Driven two-photon Jaynes–Cummings model: bounds on ⟨a†a⟩

A doublet (σz = ±1, σ₊ = σ₋† = |↑⟩⟨↓|) couples to an untruncated oscillator a. In units of a's quantum,
H = a†a + 0.25σz + 0.3(a²σ₊ + a†²σ₋) + 0.25(σ₊ + σ₋).
Enclose ⟨a†a⟩ in the lowest of the states that H connects to |0,↓⟩ (no quanta).

Bounds are rounded outwards (lower ones down, upper ones up), and pivots are rounded down. Widths come from the printed numbers.

a²σ₊ annihilates |0,↓⟩, and σ₊ and a†²σ₋ alternately generate |0,↓⟩, |0,↑⟩, |2,↓⟩, |2,↑⟩, |4,↓⟩, …. In this chain d(n) = ⟨n|H|n⟩ and β(n) = ⟨n−1|H|n⟩², counting sites from 0.
|2j,↓⟩: d(2j) = 2j − 0.25, β(2j) = 0.09(2j)(2j−1).
|2j,↑⟩: d(2j+1) = 2j + 0.25, β(2j+1) = 0.0625.
Thus d = −0.25, 0.25, 1.75, 2.25, 3.75, 4.25, 5.75, 6.25, … and β = 0, 0.0625, 0.18, 0.0625, 1.08, 0.0625, 2.7, 0.0625, ….

The lowest state is a trial state for H + εa†a, whose lowest level therefore obeys E(ε) ≤ E(0) + ε⟨a†a⟩. So E(0) is needed from above, and E(±ε) from below. The state ψ = (100, −47, 10, −1) has Σψ² = 12310 and Σdψ² = −2500 + 552.25 + 175 + 2.25 = −1770.5, and the links subtract 2(4700√0.0625 + 470√0.18 + 10√0.0625) ≥ 2753.8, so ⟨H⟩ ≤ (−1770.5 − 2753.8)/12310 ≤ −0.3675. Its own value of a†a, (200 + 2)/12310 ≈ 0.0164, is no bound.

For ε = 0.05, d(2j) = 2.1j − 0.25 and d(2j+1) = 2.1j + 0.25. For any weight q > 0, a link can lower the energy by at most qψ(n)² + (β/q)ψ(n−1)², by a completed square. So H ≥ diag R, with R(n) = d(n) − q(n) − β(n+1)/q(n+1) and q(0) = 0. The weights q(2j) = 0.8(2j) and q(2j+1) = 2 give
R(2j) = 2.1j − 0.25 − 0.8(2j) − 0.03125 = 0.5j − 0.28125,
R(2j+1) = 2.1j + 0.25 − 2 − 0.1125(2j+1) = 1.875j − 1.8625.
Beyond site 3, R(n) ≥ R(4) = 0.71875 ≥ x = −0.367, so there the pivots of H − x, eliminated inwards by p(n) = d(n) − x − β(n+1)/p(n+1), are at least q(n). From q(4) = 3.2, rounding down:
p(3): 2.717 − 1.08/3.2 → 2.3795
p(2): 2.217 − 0.0625/2.3795 → 2.1907
p(1): 0.617 − 0.18/2.1907 → 0.5348
p(0): 0.117 − 0.0625/0.5348 → 0.0001
All are positive, so E(0.05) ≥ −0.367.

For ε = −0.05, d(2j) = 1.9j − 0.25 and d(2j+1) = 1.9j + 0.25. The same q gives R(2j) = 0.3j − 0.28125 and R(2j+1) = 1.675j − 1.8625. Beyond site 3, R(n) ≥ R(4) = 0.31875 ≥ x = −0.3685, and from q(4) = 3.2:
p(3): 2.5185 − 1.08/3.2 → 2.181
p(2): 2.0185 − 0.0625/2.181 → 1.9898
p(1): 0.6185 − 0.18/1.9898 → 0.528
p(0): 0.1185 − 0.0625/0.528 → 0.0001
So E(−0.05) ≥ −0.3685.

Hence ⟨a†a⟩ ≥ (−0.367 + 0.3675)/0.05 = 0.01 and ⟨a†a⟩ ≤ (−0.3675 + 0.3685)/0.05 = 0.02. With more digits in the energies, and ⟨a†a⟩ ≈ 0.0150 as the scale:
last site kept | ε | lower | upper | width/⟨a†a⟩
1 | ±0.1 | −0.19 | 0.19 | 25
1 | ±0.01 | −1.90 | 1.90 | 253
1 | ±0.001 | −19.0 | 19.0 | 2533
3 | ±0.1 | 0.0132 | 0.0171 | 0.26
3 | ±0.01 | 0.0122 | 0.0178 | 0.37
3 | ±0.001 | −0.012 | 0.042 | 3.6
6 | ±0.1 | 0.0135 | 0.0168 | 0.22
6 | ±0.01 | 0.01483 | 0.01516 | 0.022
6 | ±0.001 | 0.014976 | 0.015009 | 0.0022

The curvature −E″(0) ≈ 0.032 adds about 0.032|ε| to the width at small ε, while errors in the energies are divided by |ε|. From the row with last site 6 and ε = ±0.001, 0.014976 ≤ ⟨a†a⟩ ≤ 0.015009.